Borromean windows of AABC and its parts, in two-Yukawa wells

Particles move in the three-dimensional continuum at zero total momentum, with H = Σkᵢpᵢ² + gΣxᵢⱼ v(rᵢⱼ), p = −i∇ and v(r) = 2.5 exp(−2r)/r − exp(−r)/r. Here k = ħ²/2m is 1/3 for A, 1 for B and 1/10 for C, and x is 0 for AA, 1 for AB, 0.23 for AC and 0 for BC. Like particles are bosons. For AAB, AAC, ABC and AABC, numbered as written, bound the critical g above which H has negative spectrum. Which can be bound while none of their parts is?

Bounds are rounded outwards (lower ones down, upper ones up), which can only narrow a proved window. The table's ratios come from the printed bounds, and are also rounded outwards.

Counting nodes at zero energy shows that p² + gv first binds at g₀ ∈ [7.5426, 7.5427]. So a pair binds at g₀(kᵢ + kⱼ)/x, which is in [10.056, 10.057] for AB and [14.210, 14.211] for AC.
If the kinetic energy T is at least Σaᵢⱼpᵢⱼ², with each pᵢⱼ conjugate to rᵢⱼ, then H ≥ 0 for g ≤ g₀ min(a/x). The naive shares (kᵢ + kⱼ)/(number of bodies − 1) drop each pair's overall motion, and Hall and Post's (kᵢ + kⱼ)(mᵢ + mⱼ)/Σm do not. Better still, take a simplex with squared edges Dᵢⱼ, put (Dⱼₗ − Dᵢₗ)/2Dᵢⱼ of each spectator's pₗ into pᵢⱼ, match T whenever pᵢ = −pⱼ and the rest vanish, and tune D until a is nearly proportional to x. Shares and their equations are exact rationals, used unrounded, and decimals of a/x are rounded down. In the other direction, a trial state has negative energy above g = ⟨T⟩/⟨−Σxv⟩.

AAB. For AB, the naive a/x = 2/3 gives 5.028, and Hall and Post's 16/21 gives 5.746. Edges D₁₂ = 23 and D₁₃ = 21 give p₁₂ = (p₁ − p₂)/2 and p₁₃ = (p₁ − p₃)/2 − (1/21)p₂. Matching needs
a₁₂ + 0.5998 a₁₃ ≈ 0.6667
(1/4) a₁₂ + 1.2046 a₁₃ ≈ 1.333
so T ≈ 0.003225 p₁₂² + 1.106 (p₁₃² + p₂₃²). Now a/x ≥ 1.106, and nothing binds up to 8.342.

AAC. For AC, the naive a/x = 0.9420 gives 7.105, and Hall and Post's 1.530 gives 11.540. Edges D₁₂ = 30 and D₁₃ = 17 give p₁₂ = (p₁ − p₂)/2 and p₁₃ = (p₁ − p₃)/2 − (13/34)p₂. Matching needs
a₁₂ + 1.5571 a₁₃ ≈ 0.6667
(1/4) a₁₂ + 1.0138 a₁₃ ≈ 0.4333
so T ≈ 0.001847 p₁₂² + 0.4270 (p₁₃² + p₂₃²). Now a/x ≥ 1.856, and nothing binds up to 13.999.

ABC. For AB and AC, the naive a/x = (2/3, 0.9420) gives 5.028, and Hall and Post's (8/21, 1.749) gives only 2.873. Better, C's motion relative to AB has the kinetic coefficient 7/20, which its own pairs can share, and that holds them unbound up to g₀ × (7/20)/0.23 ≥ 11.477. So AB's bound, 10.056, applies to ABC too.

AABC. For AB and AC, the naive a/x = (4/9, 0.6280) gives 3.352, and Hall and Post's (0.3137, 1.440) gives only 2.366. Edges D₁₂ = 55, D₁₃ = 55, D₁₄ = 50 and D₃₄ = 68 give p₁₂ = (p₁ − p₂)/2, p₁₃ = (p₁ − p₃)/2 + (9/55)p₄, p₁₄ = (p₁ − p₄)/2 − (1/20)p₂ + (13/100)p₃ and p₃₄ = (p₃ − p₄)/2 − (5/136)(p₁ + p₂). Matching needs
a₁₂ + (1/2) a₁₃ + 0.605 a₁₄ ≈ 0.6667
(1/4) a₁₂ + (5/4) a₁₃ + 0.1693 a₁₄ + 0.2881 a₃₄ ≈ 1.333
(1/4) a₁₂ + 0.1399 a₁₃ + 1.2025 a₁₄ + 0.2146 a₃₄ ≈ 0.4333
0.8808 a₁₃ + 0.7938 a₁₄ + a₃₄ ≈ 1.1
so T ≈ 0.005550 p₁₂² + 1.033 (p₁₃² + p₂₃²) + 0.2389 (p₁₄² + p₂₄²) + 0.0003331 p₃₄². Now a/x ≥ (1.033, 1.038), and nothing binds up to 7.791.

Sums of correlated Gaussians (their number and time in brackets) give upper bounds. A cluster also has negative spectrum once any part of it does, which gives the better upper bound 14.211 for AAC (from AC) and 10.057 for ABC (from AB). The last column is the critical g relative to the g at which one of the cluster's pairs first binds, so it is at most 1.
cluster | critical g ≥ | ≤, small basis | ≤, large basis | ratio
AAB | 8.342 | 9.666 (8, 0.2 s) | 9.526 (32, 2.3 s) | [0.829, 0.948]
AAC | 13.999 | 14.311 (8, 0.2 s) | 14.237 (32, 2.5 s) | [0.985, 1.000]
ABC | 10.056 | 10.162 (8, 0.2 s) | 10.092 (32, 0.8 s) | [0.999, 1.000]
AABC | 7.791 | 9.644 (10, 0.5 s) | 9.433 (48, 6.6 s) | [0.774, 0.939]
AAB is bound with no bound part for 9.526 < g ≤ 10.056. For AAC no window below the pair's 14.210 is proved. ABC has exactly the critical g of AB, and so no window. AABC has negative spectrum before any pair does, but AAB is only excluded up to 8.342, so which of them binds first is undecided.